Bosons at fillings 2/3, 3 and 6 of graphene's N = 1 Landau level, between two metal gates

Spinless bosons on the infinite plane are confined to graphene's N = 1 Landau level, with ν particles per flux quantum. Lengths are in magnetic lengths. Metal planes lie at distance 1 on both sides. The pair potential is v(r) = Σⱼ (−1)ʲ/√(r² + 4j²), summed over all integers j, with transform v̂(k) = 2π tanh(k)/k. The level's form factor is F = 1 − (1/4)x, with x = k². We bound ε, the least interaction energy per particle less the uniform mean field, in this projected model.

Bounds are rounded outwards: lower ones and their terms down, and upper ones (the trial states' energies) up. Gaps and percentages come from the printed numbers.

The guiding centres Rⱼ have a structure factor s = ⟨|Σⱼ exp(ik·Rⱼ)|²⟩/N ≥ 0, averaged over angles and without the mean density's peak. Write x = k² and [f] = ∫s f exp(−x/2) dx. A particle has on average aₘ = 2ν − 2(−1)ᵐ + [Lₘ] ≥ 0 partners of relative angular momentum m, with Laguerre's Lₘ(x). The statistics make aₘ = 0 for odd m. With U = (1 − (1/4)x)² v̂/(4π), ε = ε₀ + [U]/2, where ε₀ = −½∫U exp(−x/2) dx = −0.1905, rounded down. Since s ≥ 0, any W ≤ U has [W] ≤ [U]. A certificate is a W whose moment the constraints bound from below. Interval arithmetic proves each inequality for all x > 0.

ν = 2/3.
W = −0.0057L₁ − 0.0055L₃ + 0.002L₅ + 0.0014L₆ + 0.0007L₇ = −0.0071 − 0.0011x + 0.0392x²/2 − 0.067x³/6 + 0.0555x⁴/24 − 0.0251x⁵/120 + 0.0063x⁶/720 − 0.0007x⁷/5040 ≤ U

x | 0.5 | 1 | 2 | 3.8 | 7 | 11.1 | 18.9
U | 0.3296 | 0.2142 | 0.0785 | 0.0006 | 0.1052 | 0.4716 | 1.595
W | −0.0040 | 0.0023 | 0.0106 | 0.0002 | 0.0673 | 0.4659 | 1.401

So [W] = 0.0198 + 0.0142ν + 0.0014a₆, and ε ≥ −0.1905 + 0.0146 = −0.1759.

ν = 3.
W = −0.0036L₁ − 0.0044L₃ + 0.0009L₅ = −0.0071 + 0.0123x − 0.0042x²/2 − 0.0046x³/6 + 0.0045x⁴/24 − 0.0009x⁵/120 ≤ U

x | 0.5 | 1 | 2 | 3.9 | 7 | 10 | 13.6
U | 0.3296 | 0.2142 | 0.0785 | 0.0002 | 0.1052 | 0.3545 | 0.7800
W | −0.0016 | 0.0025 | 0.0057 | 0.0001 | 0.0373 | 0.2642 | 0.7682

So [W] = 0.0142 + 0.0142ν, and ε ≥ −0.1905 + 0.0284 = −0.1621.

ν = 6. Use the same certificate.

So [W] = 0.0142 + 0.0142ν, and ε ≥ −0.1905 + 0.0497 = −0.1408.

From above, a condensate with one vortex in each cell of area 2π has ε = νΣU(G²) exp(−G²/2), over nonzero reciprocal vectors. The triangular lattice's first shells, of six each, have G² = 4π/√3 times 1, 3 and 4, where U = 0.1218, 2.114 and 3.631. The table sums all shells, unrounded, and its rectangular lattice is the best of 93 shapes tried. Laughlin's 1/p state has aₘ = 0 for m < p, so its energy is at most the largest that the constraints then allow.

State | ν = 2/3 | ν = 3 | ν = 6
triangular vortex lattice | 0.014 | 0.060 | 0.119
square vortex lattice | 0.011 | 0.048 | 0.096
rectangular vortex lattice, sides 1 : √2.75 | 0.006 | 0.026 | 0.051
domains of Laughlin's 1/2 and a vortex lattice | −0.002 (lattice at ν = 3/4) | 0.131 (lattice at ν = 13/4) | –

Optimized lower bounds follow, first from the pair constraints up to a given m, and last with one group of them left out.

Constraints | ν = 2/3 | ν = 3 | ν = 6 | Time
s ≥ 0 alone | −0.191 | −0.191 | −0.191 | –
m ≤ 1 | −0.191 | −0.191 | −0.191 | 0.02 s
m ≤ 3 | −0.191 | −0.191 | −0.191 | 0.02 s
m ≤ 5 | −0.179 | −0.162 | −0.140 | 0.04 s
m ≤ 7 | −0.176 | −0.158 | −0.135 | 0.04 s
m ≤ 11 | −0.175 | −0.158 | −0.134 | 0.09 s
m ≤ 15 | −0.175 | −0.158 | −0.134 | 0.1 s
m ≤ 19 | −0.175 | −0.158 | −0.134 | 0.1 s
m ≤ 19 without the statistics' zeros | −0.191 | −0.191 | −0.191 | –
m ≤ 19 without aₘ ≥ 0 | −0.179 | −0.161 | −0.139 | –

With gaps relative to |ε₀|:
At ν = 2/3, −0.175 ≤ ε ≤ −0.002 (91%).
At ν = 3, −0.158 ≤ ε ≤ 0.026 (97%).
At ν = 6, −0.134 ≤ ε ≤ 0.051 (97%).

The first amplitudes at the relaxations' optima are uncertified, and 0 means under 0.0005.

m | 0 | 2 | 4 | 6
pseudopotential Vₘ | 0.268 | 0.0644 | 0.00914 | 0.00224
ν = 2/3: aₘ with pair constraints | 0.38 | 2.49 | 6.01 | 0
ν = 3: aₘ with pair constraints | 6.55 | 11.00 | 22.76 | 0
in the best trial state | 7.90 | 11.33 | 20.00 | 2.02
ν = 6: aₘ with pair constraints | 14.48 | 22.04 | 43.89 | 0
in the best trial state | 15.79 | 22.67 | 39.99 | 4.04